Casimir bounds for Fe₈Cu₆ as a triakis octahedron

Sites 1, 3, 5, 7, 9, 11, 13, 14 are Fe³⁺ (s = 5/2); sites 2, 4, 6, 8, 10, 12 are Cu²⁺ (s = 1/2). H = Σ J Sᵢ·Sⱼ over 36 bonds (model values, cm⁻¹):
J = 60 on the path 1–2–…–13, 1–4, 1–12, 2–7, 2–14, 3–6, 4–13, 5–10, 6–9, 8–11, 8–14, 10–13, 12–14
J = 10 on 2–4, 2–6, 2–8, 2–12, 4–6, 4–10, 4–12, 6–8, 6–10, 8–10, 8–12, 10–12
Bound E₀, the lowest of its 1.1×10⁸ energies, by splitting H into solvable pieces.

Bounds are rounded outwards (lower ones down, upper ones up). Gaps, the slack and its shares come from the printed numbers.

If H is a sum of pieces, E₀ is at least the sum of their lowest eigenvalues. S(A) sums the spins on the sites A, so S(A)² = Σ s(s+1) + 2Σ Sᵢ·Sⱼ. Two such spins of sizes a and b, coupled to c (written a ⊗ b → c), have S(A)·S(B) = [c(c+1) − a(a+1) − b(b+1)]/2. Images are under the 48 symmetries generated by (3 14)(4 12)(5 11)(6 8), (2 4)(5 7)(8 10)(13 14) and (1 3 7 14)(4 6 8 12)(5 9 11 13).

Minimizing each bond, E₀ ≥ −24×60×(1/2)×(5/2 + 1) − 12×10×(1/2)×(1/2 + 1) = −2610. That would need S₂·S(1,3,4,6,7,8,12,14) = −4×1.75 − 4×0.75 = −10, below its minimum −6.5.

A star is a site with some of its neighbours. A linear program shares the couplings among stars:
  5 S₂·S(1,3,4,6,7,8,12,14) ≥ −5×(1/2)×(12 + 1) = −32.5 [6 images]
  55 S₂·S(1,3,7,14) ≥ −55×(1/2)×(10 + 1) = −302.5 [6 images]
Pairs in several pieces get their full J: 55 + 5 = 60 on 1–2; 2×5 = 10 on 2–4 (and pairs equivalent by symmetry). So E₀ ≥ −6×32.5 − 6×302.5 = −2010. No weights do better: ⟨Sᵢ·Sⱼ⟩ = −1.375 on 1–2; −0.25 on 2–4 (and images) obeys all such inequalities at this energy. But it makes S(1,2,4,12)² = 11 + 2×(−3×1.375 − 3×0.25) = 1.25, below its minimum 2.

Adding triangles and tetrahedra:
  55 S₂·S(1,3,7,14) ≥ −55×(1/2)×(10 + 1) = −302.5 [6 images]
  2.5 S(1,2,4,12)² ≥ 2.5×1×2 = 5 [8 images]
Pairs in several pieces get their full J: 55 + 5 = 60 on 1–2; 2×5 = 10 on 2–4 (and pairs equivalent by symmetry). Subtract the squares' s(s+1) terms, 60×0.75 + 20×8.75 = 220. So E₀ ≥ −6×302.5 + 8×5 − 220 = −1995. Bicliques such as S(2,4)·S(1,3,6,12) gain nothing.

S(A)², S(B)² and S(A)·S(B) commute, so mixed pieces are solvable too, bonded or not:
  (175/34) S₂·S(1,3,4,7,8,14) + (35/272) S(1,3,4,7,8,14)² is least at 1/2 ⊗ 10 → 19/2: (175/34)×(−11/2) + (35/272)×110 = −1925/136 [12 images]
  −(5/68) S(1,2)·S(5,6,10,11) + (15/272) S(1,2)² + (5/272) S(5,6,10,11)² is least at 3 ⊗ 6 → 9: −(5/68)×18 + (15/272)×12 + (5/272)×42 = 15/136 [48 images]
  −(5/68) S(2,10)·S(4,6,8,12) + (5/68) S(2,10)² is least at 1 ⊗ 2 → 3: −(5/68)×2 + (5/68)×2 = 0 [3 images]
  (195/4) S₂·S(1,3,7,14) − (5/136) S(1,3,7,14)² is least at 1/2 ⊗ 10 → 19/2: (195/4)×(−11/2) − (5/136)×110 = −37015/136 [6 images]
  −(15/17) S₁·S₃ ≥ −(15/17)×(5/2)×(5/2) = −375/68 [12 images]
Pairs in several pieces get their full J: 195/4 + 2×175/34 + 2×35/136 + 2×15/136 + 6×5/136 = 60 on 1–2; 4×35/136 − 2×5/68 − 15/17 = 0 on 1–3; 2×35/136 + 4×5/136 − 9×5/68 = 0 on 1–5; 2×35/136 + 2×5/136 − 8×5/68 = 0 on 1–6; 2×175/34 + 4×5/136 − 6×5/68 = 10 on 2–4; 4×35/136 + 5/34 − 16×5/68 = 0 on 2–10 (and pairs equivalent by symmetry). Subtract the squares' s(s+1) terms, (135/17)×(3/4) + (165/17)×(35/4) = 1545/17. So E₀ ≥ −12×1925/136 + 48×15/136 − 6×37015/136 − 12×375/68 − 1545/17 = −132915/68.

Any state's mean energy bounds E₀ from above. A collinear state with 2, 4, 6, 8, 10, 12 down frustrates 2–4, 2–6, 2–8, 2–12, 4–6, 4–10, 4–12, 6–8, 6–10, 8–10, 8–12, 10–12 and gives −24×75 + 12×2.5 = −1770. In a coupled state Sᵢ acts as gᵢS(A) (projection theorem), with g = 1 at first. Joining A to B adds the energy K times the product S(A)·S(B), where K = Σ J gᵢgⱼ over the bonds between them:
  Align S(1,3,5,13) to 10: g = 1/4.
  Align S(2,6,10,12) to 2: g = 1/4, inner bonds 4×10×0.25 = 10.
  Align S(7,9,11,14) to 10: g = 1/4.
  S(7,9,11,14) with S₈, 10 ⊗ 1/2 → 19/2: product (99.75 − 110 − 0.75)/2 = −5.5, K = 4×60×(1/4) = 60, energy −330; g scales by (110 − 5.5)/99.75 = 22/21 and −1/21.
  S(1,3,5,13) with S₄, 10 ⊗ 1/2 → 19/2: product (99.75 − 110 − 0.75)/2 = −5.5, K = 4×60×(1/4) = 60, energy −330; g scales by (110 − 5.5)/99.75 = 22/21 and −1/21.
  S(1,3,4,5,13) with S(7,8,9,11,14), 19/2 ⊗ 19/2 → 19: product (380 − 99.75 − 99.75)/2 = 90.25, K = 0, energy 0; g scales by 1/2 and 1/2.
  S(1,3,4,5,7,8,9,11,13,14) with S(2,6,10,12), 19 ⊗ 2 → 17: product (306 − 380 − 6)/2 = −40, K = 16×60×(11/84)×(1/4) + 8×10×(−1/42)×(1/4) = 650/21, energy −26000/21.
So E₀ ≤ 10 − 2×330 − 26000/21 = −39650/21, with S = 17.

method | certified E₀ | relative gap to −1944.54
36 bonds | ≥ −2610.0 | 34%
+ 1514 stars | ≥ −2010.0 | 3.4%
+ 40 triangles and tetrahedra | ≥ −1995.0 | 2.6%
+ 150 bicliques | ≥ −1995.0 | 2.6%
81 pieces as above | ≥ −1954.7 | 0.52%
SDP, ⟨O†O⟩ ≥ 0 for O linear in the spins (7 moments, <0.1 s) | ≥ −3599.0 | 85%
SDP, O quadratic (125 moments, 0.1 s) | ≥ −1945.17 | 0.032%
collinear | ≤ −1770.0 | 9.0%
coupled | ≤ −1888.0 | 2.9%
matrix-product state (80 multiplets kept, S = 17, 2 s) | ≤ −1944.54 | 0

Uncertified ⟨Sᵢ·Sⱼ⟩, averaged over images, in the matrix-product state (coupled state in brackets): −1.37 (−1.33) on 1–2, 0.23 (0.24) on 2–4. The last split's slack, −1944.54 + 1954.7 = 10.16, divides among its pieces by how far their means in that state (from unrounded correlations) exceed their minima:
piece | mean | minimum | share with images
48.75 S₂·S(1,3,7,14) − (5/136) S(1,3,7,14)² | −271.065 | −37015/136 | 65%
−(5/68) S(1,2)·S(5,6,10,11) + (15/272) S(1,2)² + (5/272) S(5,6,10,11)² | 0.162 | 15/136 | 24%
−(15/17) S₁·S₃ | −5.468 | −375/68 | 6%
(175/34) S₂·S(1,3,4,7,8,14) + (35/272) S(1,3,4,7,8,14)² | −14.119 | −1925/136 | 4%
−(5/68) S(2,10)·S(4,6,8,12) + (5/68) S(2,10)² | 0.006 | 0 | <0.5%
Rounding makes the shares total 99%.